Lowest energy at 6 flux quanta per cell in a hexagonal lattice with plane group p6

A spinless charge in the infinite plane has H = (−i∇ − A)² + V, with

V = −0.1 C₁ − 0.1 C₂
C₁ = cos(2x − y) + cos(x − 2y) + cos(x + y)
C₂ = cos(3x − 2y) + cos(2x + y) + cos(x − 3y)

The coordinates are the phases bᵢ·r of the cell's reciprocal basis, so ∇² = ∂x² + ∂x∂y + ∂y², with energies in units of ħ²b₁²/2m. Reciprocal vectors G = (h, j) have integer entries, and |G|² = h² + hj + j². Lengths are in units of 1/b₁. The field B = curl A is uniform, and B times the cell's area is 2π × 6. Bound the bottom E₀ of the spectrum.

Bounds are rounded outwards (lower ones down, upper ones up) unless marked ≈, and the factors exp(−X/2) and √(1 − exp(−X)) below are rounded up. Percentages come from the printed numbers.

The cell's area is 4π²/√0.75, so B ≈ 0.82699334, and without V the Landau levels are (2n + 1)B. Term by term, V ≥ v = −(0.1×3 + 0.1×3) = −0.6. Hence E₀ ≥ B + v ≥ 0.2269. By the diamagnetic inequality, E₀ is also at least its value with no field, which plane waves put above −0.0074. To mix the two, let K = (−i∇ − A)² ≥ B and write H = 0.8K + (0.2K + V). The bracket is at least the bottom of −0.2∇² + V, which plane waves put above −0.0451. So E₀ ≥ 0.8B − 0.0451 ≥ 0.6164, better than either.

Let P project on the lowest Landau level. It turns a wave exp(iG·r) into exp(−X/2) times a unitary, with X = |G|²/2B. These are the waves of V and V²:

wave | G² | sum of coefficients' sizes ≤ | X | exp(−X/2) ≤
C₁ | 3 | 3 | 1.814 | 0.404
C₂ | 7 | 3 | 4.23 | 0.121
C₃ = cos x + cos y + cos(x − y) | 1 | 3 | 0.6046 | 0.740
C₄ = cos 2x + cos 2y + cos(2x − 2y) | 4 | 3 | 2.42 | 0.299
C₅ = cos(3x − y) + cos(2x − 3y) + cos(x + 2y) | 7 | 3 | 4.23 | 0.121
C₆ = cos 3x + cos 3y + cos(3x − 3y) | 9 | 3 | 5.44 | 0.066
C₇ = cos(4x − 2y) + cos(2x − 4y) + cos(2x + 2y) | 12 | 3 | 7.26 | 0.027
C₈ = cos(4x − y) + cos(3x − 4y) + cos(x + 3y) | 13 | 3 | 7.86 | 0.020
C₉ = cos 4x + cos 4y + cos(4x − 4y) | 16 | 3 | 9.67 | 0.008
C₁₀ = cos(5x − 3y) + cos(3x + 2y) + cos(2x − 5y) | 19 | 3 | 11.5 | 0.004
C₁₁ = cos(5x − y) + cos(4x − 5y) + cos(x + 4y) | 21 | 3 | 12.7 | 0.002
C₁₂ = cos(6x − 4y) + cos(4x + 2y) + cos(2x − 6y) | 28 | 3 | 16.9 | 0.001

So ‖PVP‖ ≤ 0.3×0.404 + 0.3×0.121 = 0.1575. Each wave leaks out of the level with amplitude √(1 − exp(−X)), so the squared coupling to higher levels is at most (0.3×0.915 + 0.3×0.993)² ≤ 0.3277. It's also at most ‖PV²P‖, and
V² = 0.03 + 0.01 C₁ + 0.01 C₂ + 0.01 C₃ + 0.01 C₄ + 0.01 C₅ + 0.01 C₆ + 0.005 C₇ + 0.01 C₈ + 0.01 C₉ + 0.01 C₁₀ + 0.01 C₁₁ + 0.005 C₁₂
makes that at most 0.03 + 0.03×0.404 + 0.03×0.121 + 0.03×0.74 + 0.03×0.299 + 0.03×0.121 + 0.03×0.066 + 0.015×0.027 + 0.03×0.02 + 0.03×0.008 + 0.03×0.004 + 0.03×0.002 + 0.015×0.001 ≤ 0.0840. The two blocks of H are at least B − 0.1575 ≥ 0.66949 and 3B + v ≥ 1.88098. The 2×2 matrix with that diagonal and squared coupling 0.084 gives E₀ ≥ 0.6037, which is no improvement. From above, the level's Gaussian state damps each wave by exp(−X). Centred at (0, 0)π, where C₁ ≈ 3.00 and C₂ ≈ 3.00, it gives E₀ ≤ 0.7738.

The unitaries for (1, 0) and (0, 1) commute up to exp(±2πi × 1/6), so they reduce to 6×6 clock and shift matrices, times phases exp(iθ₁) and exp(iθ₂). Now let P keep N levels. At each θ, Ritz's method gives an upper bound. Any E < (2N + 1)B + v is a lower one if no eigenvalue falls below it on subtracting [PV²P − (PVP)²]/[(2N + 1)B + v − E] (Schur). The best state's energy is stationary in θ, so a grid of half-spacing δ misses it by at most ½Σ|V(G)|(|h| + |j|)²δ² ≈ 3.60δ², an allowance that the lower bounds include.

N | (2N + 1)B + v | E₀ ≥ | E₀ ≤ | width/(B − E₀) | allowance for θ | time
1 | 1.88 | 0.7151 | 0.7490 | 39% | 0.00034 | 0.5 s
2 | 3.53 | 0.7344 | 0.7483 | 16% | 0.00034 | 0.6 s
4 | 6.84 | 0.7394 | 0.7416 | 2.5% | 3.8×10⁻⁵ | 1.1 s
8 | 13.46 | 0.739949 | 0.740041 | 0.11% | 4.2×10⁻⁶ | 3.8 s
14 | 23.38 | 0.7399638 | 0.7399683 | 0.0052% | 4.2×10⁻⁶ | 8.2 s

So 0.7399638 ≤ E₀ ≤ 0.7399683, and the lattice lowers the energy by between 0.0870250 and 0.0870296. The lowest level's upper bound alone finds 90% of the proved 0.0870250. At other fields:

flux quanta | B | E₀ | B − E₀
0 | 0 | [−0.0074, −0.0073] | [0.0073, 0.0074]
3 | 0.413497 | [0.3757, 0.3760] | [0.0374, 0.0378]
6 | 0.82699334 | [0.7399638, 0.7399683] | [0.0870250, 0.0870296]
12 | 1.65399 | [1.4818, 1.4820] | [0.1719, 0.1722]